Free energy of the spin-½ XXZ model on the bilayer trellis lattice with two types of bond at T = 16

The infinite bilayer trellis lattice has sites A, B, C and D in each cell (x,y). With a bare letter meaning cell 0, the bonds of type 1 are the translates of A–A(1,0), A–C, A–C(−1,0), A–C(0,−1), B–B(1,0), B–D, B–D(−1,0), B–D(0,−1), C–C(1,0) and D–D(1,0); those of type 2 are the translates of A–B and C–D. Each site has Pauli matrices X, Y, Z, and H is the sum of XᵢXⱼ + YᵢYⱼ + 4 ZᵢZⱼ over bonds of type 1 and (1/2) XᵢXⱼ + (1/2) YᵢYⱼ + 2 ZᵢZⱼ over bonds of type 2. Bound f = −T ln tr e^(−H/T) per site.

Bounds are rounded outwards (lower ones down, upper ones up). Gaps and their scale Δ come from the printed numbers, and Δ is rounded up.

Cover the lattice with copies of a tile of N sites. The product of their Gibbs states gives Nf ≤ −T ln tr e^(−H_tile/T) + ⟨cut bonds⟩ (Gibbs–Bogoliubov).

The tile 1 = A, 2 = B, 3 = C, 4 = D has these levels, with Sᶻ = ΣZᵢ/2.
Sᶻ = 0: on ↑↑↓↓, ↑↓↑↓, ↑↓↓↑, ↓↑↑↓, ↓↑↓↑, ↓↓↑↑, [−4, 0, 2, 2, 0, 0; 0, 4, 1, 1, 0, 0; 2, 1, −12, 0, 1, 2; 2, 1, 0, −12, 1, 2; 0, 0, 1, 1, 4, 0; 0, 0, 2, 2, 0, −4] gives −13.849, −12, −4, −2.430, 4, 4.279
Sᶻ = ±1: on ↑↑↑↓, ↑↑↓↑, ↑↓↑↑, ↓↑↑↑, [0, 1, 2, 0; 1, 0, 0, 2; 2, 0, 0, 1; 0, 2, 1, 0] gives −3, −1, 1, 3
Sᶻ = ±2: 12
With them unrounded, the trace is e^(0.87) + e^(3/4) + e^(1/4) + 2e^(3/16) + e^(0.15) + … ≈ 17.5086, and the cut bonds average zero, so f ≤ −11.4507.

These are the bounds from the tiles found to keep the most squared coupling, with times that leave out that search.
N | bonds kept | f ≤ | time
4 | 4 of 12 | −11.4507 | 0.01 s
8 | 14 of 24 | −11.7663 | 0.02 s
12 | 24 of 36 | −11.8762 | 1 s

Now order the sites by y, then x, then letter. Give each a shield, a few earlier sites, and let h be its bonds to earlier sites. By strong subadditivity, f is at least the mean over sites of ⟨h⟩ − T[S(site and shield) − S(shield)]. Each term alone is at least −T ln λmax(R), where R is e^(−h/T) traced over the site.
A has the earlier neighbours C(−1,0), A(−1,0), C(0,−1), and R has eigenvalues 2.073 (×4), 2.129 (×2), 2.626 (×2). Its shield then grows by C(1,−1), D(−1,0).
B has the earlier neighbours A, D(−1,0), B(−1,0), D(0,−1), and R has eigenvalues 2.018 (×2), 2.036 (×2), 2.066, 2.102, 2.155 (×4), 2.211 (×2), 2.441 (×2), 2.858 (×2). Its shield then grows by D(1,−1).
C has the earlier neighbours A, C(−1,0), and R has eigenvalues 2.000, 2.037, 2.277 (×2). Its shield then grows by C(1,−1), B, D(−1,0).
D has the earlier neighbours C, B, D(−1,0), and R has eigenvalues 2.018 (×2), 2.054 (×2), 2.167 (×2), 2.429 (×2). Its shield then grows by D(1,−1), D(2,−1).
So −4 ln(2.626 × 2.858 × 2.277 × 2.429) gives f ≥ −14.91. The Markov entropy decomposition instead minimizes that mean over density matrices that agree wherever their images under H's symmetries overlap, with shields grown to k sites. Its gap to the best tiling's f ≤ −11.8762 is given relative to Δ = 1.44, the most that the best lower bound lets f lie below −T ln 2.
k | unknown averages | f ≥ | gap/Δ | time
2 | 73 | −12.9152 | 72% | 0.5 s
3 | 86 | −12.8925 | 71% | 0.4 s
4 | 208 | −12.7045 | 58% | 0.8 s
5 | 872 | −12.5231 | 45% | 5 s

These are some uncertified averages in the density matrices that attain those bounds.
average | k = 2 | k = 3 | k = 5
⟨XX⟩ on A, A(1,0) | −0.050 | −0.047 | −0.063
⟨ZZ⟩ on A, A(1,0) | −0.357 | −0.372 | −0.254
⟨XX⟩ on A, C | −0.061 | −0.049 | −0.058
⟨ZZ⟩ on A, C | −0.123 | −0.113 | −0.150
⟨XX⟩ on A, C(0,−1) | −0.054 | −0.048 | −0.063
⟨ZZ⟩ on A, C(0,−1) | −0.389 | −0.385 | −0.308
⟨XX⟩ on A, B | −0.030 | −0.028 | −0.032
⟨ZZ⟩ on A, B | −0.376 | −0.380 | −0.262
⟨ZZ⟩ on C(−1,0), C(0,−1) | 0.016 | −0.066 | 0.070

With translations as the only lattice symmetry, k = 4 gives −12.9061. For comparison, the high-temperature series −T ln 2 − (189/8)T⁻¹ + (223/4)T⁻² − (16989/64)T⁻³ is no bound. It is set beside the bounds on f here.
T | k = 4 ≥ | tiles ≤ | series
64 | −44.779 | −44.581 | −44.718
32 | −23.011 | −22.603 | −22.873
16 | −12.705 | −11.876 | −12.414
8 | −8.493 | −6.927 | −8.146
4 | −7.475 | −5.053 | −9.342